The transverse-field Ising model on an 8-site fragment of the face-centred cubic lattice, at Γ = 0.5

With Pauli matrices on 8 sites, H = C − Γ Σ Xᵢ and C = Σ J ZᵢZⱼ over 12 bonds:
J = 1 on 1–2, 1–5, 1–6, 2–3, 2–4, 2–5, 2–6, 3–6, 5–6, 5–7, 5–8, 6–7
Bound the lowest energy E₀.

Bounds are rounded outwards (lower ones down, upper ones up), and the values g(b) are rounded down before they are summed. Errors come from the printed bounds.

C is least, −6, in 10 configurations, such as {1,3,4,5} down, which frustrates 1–5, 2–6, 6–7. So −6 − 8×0.5 = −10 ≤ E₀ ≤ −6. Give each site half of its bonds' energy, of size at most ½Σ|J|. Xᵢ anticommutes with that, so E₀ ≥ −2×√(0.5² + 0.5²) − 2×√(0.5² + 1²) − √(0.5² + 1.5²) − 3×√(0.5² + 2.5²) ≥ −12.880. That ignores frustration. Sharing out only 0.15C, and bounding the rest by C's minimum, E₀ ≥ −0.85×6 − 2×√(0.5² + 0.075²) − 2×√(0.5² + 0.15²) − √(0.5² + 0.225²) − 3×√(0.5² + 0.375²) ≥ −9.579.

No off-diagonal element is positive, so E₀ ≥ min Hψ/ψ over configurations, for any ψ > 0 (Barta). Take ψ = r^(C/2) with r = 0.64. If flipping site i raises C by 2bᵢ, then Hψ/ψ = Σ g(bᵢ) with g(b) = −b/2 − 0.5×0.64ᵇ, which is at least −2.554 at b = 5, −1.632 at 3, −1.205 at 2, −0.82 at 1, −0.5 at 0, −0.282 at −1, −0.221 at −2, −0.408 at −3, −2.157 at −5. The worst configuration at each value of C:
C | configurations | down spins of the worst | Hψ/ψ
−6 | 10 | {1,3,4,5} | 2g(3) + g(2) + 4g(1) + g(0) ≥ −8.249
−4 | 36 | {3,4,5} | g(5) + g(2) + 3g(1) + g(0) + 2g(−1) ≥ −7.283
−2 | 62 | {3,5} | g(5) + g(2) + g(1) + g(0) + 4g(−1) ≥ −6.207
0 | 66 | {4,5} | g(5) + 2g(1) + g(0) + 2g(−1) + g(−2) + g(−3) ≥ −5.887
2 | 42 | {2} | g(5) + g(1) + g(0) + 2g(−1) + g(−2) + 2g(−3) ≥ −5.475
4 | 18 | {1,2,3,5,6} | g(2) + 2g(1) + g(−1) + g(−2) + 3g(−3) ≥ −4.572
6 | 10 | {3,4} | g(2) + g(1) + 2g(−1) + g(−2) + 2g(−3) + g(−5) ≥ −5.783
8 | 6 | {1,2,3,5,6,7} | 2g(1) + 2g(−2) + 3g(−3) + g(−5) ≥ −5.463
10 | 4 | {4} | g(1) + g(−1) + 2g(−2) + 2g(−3) + 2g(−5) ≥ −6.674
12 | 2 | {} | 2g(−1) + 2g(−2) + g(−3) + 3g(−5) ≥ −7.885
So Barta's bound is E₀ ≥ −8.249.

The eigenvector certifies −7.32857 ≤ E₀ ≤ −7.32856. It has mean X ≈ 0.53, and weight ≈ 0.70 on the 10 minima of C. Optimized Barta and Rayleigh bounds, with sizes counted after symmetry, and errors from that upper end relative to the 1.32856 that it gains below −6:
  log ψ ∝ C (1 parameter): −8.237 (68%) and −7.182 (11%)
  a weight per bond (7 parameters): −7.758 (32%) and −7.251 (5.8%)
  + ZᵢZⱼ at distance 2 (14 parameters): −7.477 (11%) and −7.315 (1.0%)
  + all ZᵢZⱼ (16 parameters): −7.464 (10%) and −7.318 (0.79%)
  + any function of each bᵢ (23 parameters): −7.366 (2.8%) and −7.3239 (0.35%)
Minimizing ⟨H⟩ subject only to ⟨O†O⟩ ≥ 0 needs no enumeration. It gives −7.929 (45%; 53 moments) with O spanned by 1 and single Paulis, −7.703 (28%; 104 moments) with bond ZZ too and −7.352 (1.8%; 484 moments, 0.1 s) with all bond strings.

The two simple lower bounds at other fields, each retuned, with wC shared out among the sites and the rest bounded by C's minimum:
Γ | w | anticommutation ≥ | r | Barta ≥ | E₀ ≤
0.25 | 0.1 | −7.81 | 0.55 | −6.97 | −6.45
1 | 0.3 | −13.16 | 0.733 | −11.26 | −10.06
3 | 0.95 | −27.47 | 0.869 | −25.64 | −24.83
10 | 1 | −81.16 | 0.9535 | −80.58 | −80.28